Gap of a frustration-free condensate with 4 modes

N bosons with annihilators a, b, c, d have the Hamiltonian H/N, where H = B₁†B₁ + B₂†B₂ + B₃†B₃ + B₄†B₄ + B₅†B₅ and
B₁ = ac − 2ad
B₂ = ac − 2b²
B₃ = bc − 2bd
B₄ = c² − 4d²
B₅ = cd − 2d²
Bound the least nonzero level Δ as N → ∞.

All bounds are rounded outwards (lower ones down, upper ones up). The percentage width comes from the printed bounds.

H is a sum of positive terms hᵢⱼ, one for each pair of particles. On monomials in the creation operators it acts by differentiation, and is an integer matrix. It conserves n(b) + 2n(c) + 2n(d). Two particles: H = [[2,−2,−4], [−2,4,0], [−2,0,8]] on ac,ad,b²; H = [[1,−2], [−2,4]] on bc,bd; H = [[2,0,−8], [0,1,−4], [−8,−2,40]] on c²,cd,d²; and H = 0 on any other pair. So a pair term has norm at most 41.804.

Upper bounds. A condensate φ on which every B vanishes has zero energy. Move one boson to an eigenvector of the weighted sum of ∇B∇Bᵀ/|φ|². That state is an eigenstate of H/N up to an error of order 1/√N, so each nonzero eigenvalue x is at least Δ. A search for condensates with low x gave these examples. By amplitudes a:b:c:d,
1:0:0:0 has [[0,0,0,0], [0,0,0,0], [0,0,2,−2], [0,0,−2,4]], x²(x² − 6x + 4) = 0, so Δ ≤ 3 − √5 ≤ 0.763933.
0:0:2:1 has [[4,0,0,0], [0,0,0,0], [0,0,17,−34], [0,0,−34,68]]/5, x²(5x − 4)(x − 17) = 0, so Δ ≤ 4/5.
1:4:32:16 has [[1024,−512,32,0], [−512,256,−16,0], [32,−16,4370,−8738], [0,0,−8738,17476]]/1297, x²(1682209x² − 29994422x + 27979076) = 0, so Δ ≤ 0.9876.
1:1:2:1 has [[4,−8,2,0], [−8,16,−4,0], [2,−4,20,−38], [0,0,−38,76]]/7, x²(49x² − 812x + 1976) = 0, so Δ ≤ (58 − 2√347)/7 ≤ 2.964.
1:2:8:4 has [[64,−64,8,0], [−64,64,−8,0], [8,−8,278,−554], [0,0,−554,1108]]/85, x²(7225x² − 128690x + 178388) = 0, so Δ ≤ 1.516.

Lower bounds. H² sums products of pair terms that coincide (≥ 0), share one particle (T) or are disjoint (R ≥ 0). If T + tR ≥ κH for n particles and some fixed t, averaging over the n-subsets of N particles gives T + tR(n − 3)/(N − 3) ≥ κH(N − 2)/(n − 2). For large N the left side is at most H², so Δ ≥ κ/(n − 2). For n = 3, κ is the least generalized eigenvalue away from the zero mode. On the classes of connected states on which H acts:
a²c,a²d,ab²: H = [[4,−4,−4], [−4,8,0], [−4,0,8]], T = [[16,−24,−8], [−24,40,8], [−8,8,8]], κ² − 6κ + 4 = 0, κ = 3 − √5
abc,abd,b³: H = [[3,−4,−12], [−4,8,0], [−2,0,24]], T = [[28,−22,−204], [−22,40,24], [−34,4,384]], 2κ² − 42κ + 159 = 0, κ = (21 − √123)/2
ac²,acd,ad²,b²c,b²d: H = [[6,−2,−8,−4,0], [−4,7,−8,0,−4], [−8,−4,48,0,0], [−4,0,0,10,−4], [0,−2,0,−4,16]], T = [[24,2,−80,−24,24], [4,52,−220,24,−52], [−80,−110,688,32,8], [−24,12,32,50,−84], [24,−26,8,−84,168]], 78κ⁴ − 2344κ³ + 19663κ² − 33745κ + 3228 = 0, κ = 0.1016
bc²,bcd,bd²: H = [[4,−2,−8], [−4,6,−8], [−8,−4,48]], T = [[10,6,−64], [12,42,−216], [−64,−108,688]], 4κ² − 69κ + 87 = 0, κ = (69 − √3369)/8
c³,c²d,cd²,d³: H = [[6,0,−8,0], [0,4,−4,−24], [−24,−4,42,−12], [0,−8,−4,120]], T = [[24,0,−48,96], [0,138,44,−1920], [−144,44,330,−1356], [96,−640,−452,9624]], 6κ³ − 531κ² + 3969κ − 3860 = 0, κ = 1.146
So Δ ≥ 0.101.
For n = 4, t = 1, κ is the least generalized eigenvalue away from the zero mode. On the worst classes of connected states on which H acts:
a³c,a³d,a²b²: H = [[6,−6,−4], [−6,12,0], [−6,0,8]], T + R = [[48,−72,−16], [−72,120,16], [−24,24,16]], κ² − 12κ + 16 = 0, κ = 6 − 2√5
a²c²,a²cd,a²d²,ab²c,ab²d,b⁴: H = [[10,−4,−8,−4,0,0], [−8,13,−12,0,−4,0], [−8,−6,56,0,0,0], [−8,0,0,12,−6,−24], [0,−4,0,−6,20,0], [0,0,0,−2,0,48]], T + R = [[96,−36,−144,−48,40,96], [−72,208,−552,48,−92,0], [−144,−276,1520,32,16,0], [−96,48,64,162,−160,−1200], [80,−92,32,−160,320,96], [16,0,0,−100,8,1920]], κ = 1.630
ac³,ac²d,acd²,ad³,b²c²,b²cd,b²d²: H = [[12,−2,−8,0,−4,0,0], [−6,12,−8,−24,0,−4,0], [−24,−8,52,−18,0,0,−4], [0,−8,−6,132,0,0,0], [−6,0,0,0,14,−4,−8], [0,−4,0,0,−8,19,−12], [0,0,−2,0,−8,−6,64]], T + R = [[120,−4,−160,192,−64,24,64], [−12,290,−164,−2304,48,−84,80], [−480,−164,1330,−2592,128,48,−424], [192,−768,−864,12648,0,32,16], [−96,24,64,0,156,−80,−240], [72,−84,48,96,−160,350,−728], [96,40,−212,24,−240,−364,2416]], κ = 1.003
bc³,bc²d,bcd²,bd³: H = [[9,−2,−8,0], [−6,10,−8,−24], [−24,−8,51,−18], [0,−8,−6,132]], T + R = [[66,4,−128,192], [12,252,−144,−2256], [−384,−144,1230,−2580], [192,−752,−860,12648]], 119κ³ − 14726κ² + 326468κ − 1180968 = 0, κ = 4.496
c⁴,c³d,c²d²,cd³,d⁴: H = [[12,0,−8,0,0], [0,9,−4,−24,0], [−48,−6,46,−12,−48], [0,−24,−8,123,−24], [0,0,−8,−6,240]], T + R = [[120,0,−128,96,384], [0,450,72,−2112,768], [−768,108,1228,−1152,−11424], [384,−2112,−768,10902,−7344], [384,192,−1904,−1836,48096]], κ = 3.541
So Δ ≥ 0.501.

Lower bounds on Δ as n grows. Knabe's version uses only the n-particle gap ε and the pair term's norm, and the other columns are κ/(n − 2):
n | largest matrix | gap ε of H ≥ | Knabe (ε − 41.804)/(n − 2) | t = 0 | t = 1 | t = 100 | seconds
3 | 5 | 3.156 | none | 0.101 | 0.101 | 0.101 | 0.04
4 | 7 | 5.977 | none | 0.422 | 0.501 | 0.670 | 0.06
5 | 9 | 9.717 | none | 0.548 | 0.644 | 0.728 | 0.07
7 | 15 | 12 | none | 0.644 | 0.732 | 0.763931 | 0.1
10 | 26 | 14.35 | none | 0.701 | 0.763931 | 0.763931 | 0.2
15 | 51 | 18.21 | none | 0.737 | 0.763931 | 0.763931 | 0.3
25 | 126 | 25.88 | none | 0.7623 | 0.763931 | 0.763931 | 1

So 0.763931 ≤ Δ ≤ 0.763933, a width of under 0.001% of the upper bound. A worst state (uncertified) at n = 25, t = 100 has mean composition 95:2:2:1%, against 100:0:0:0% for the best condensate above.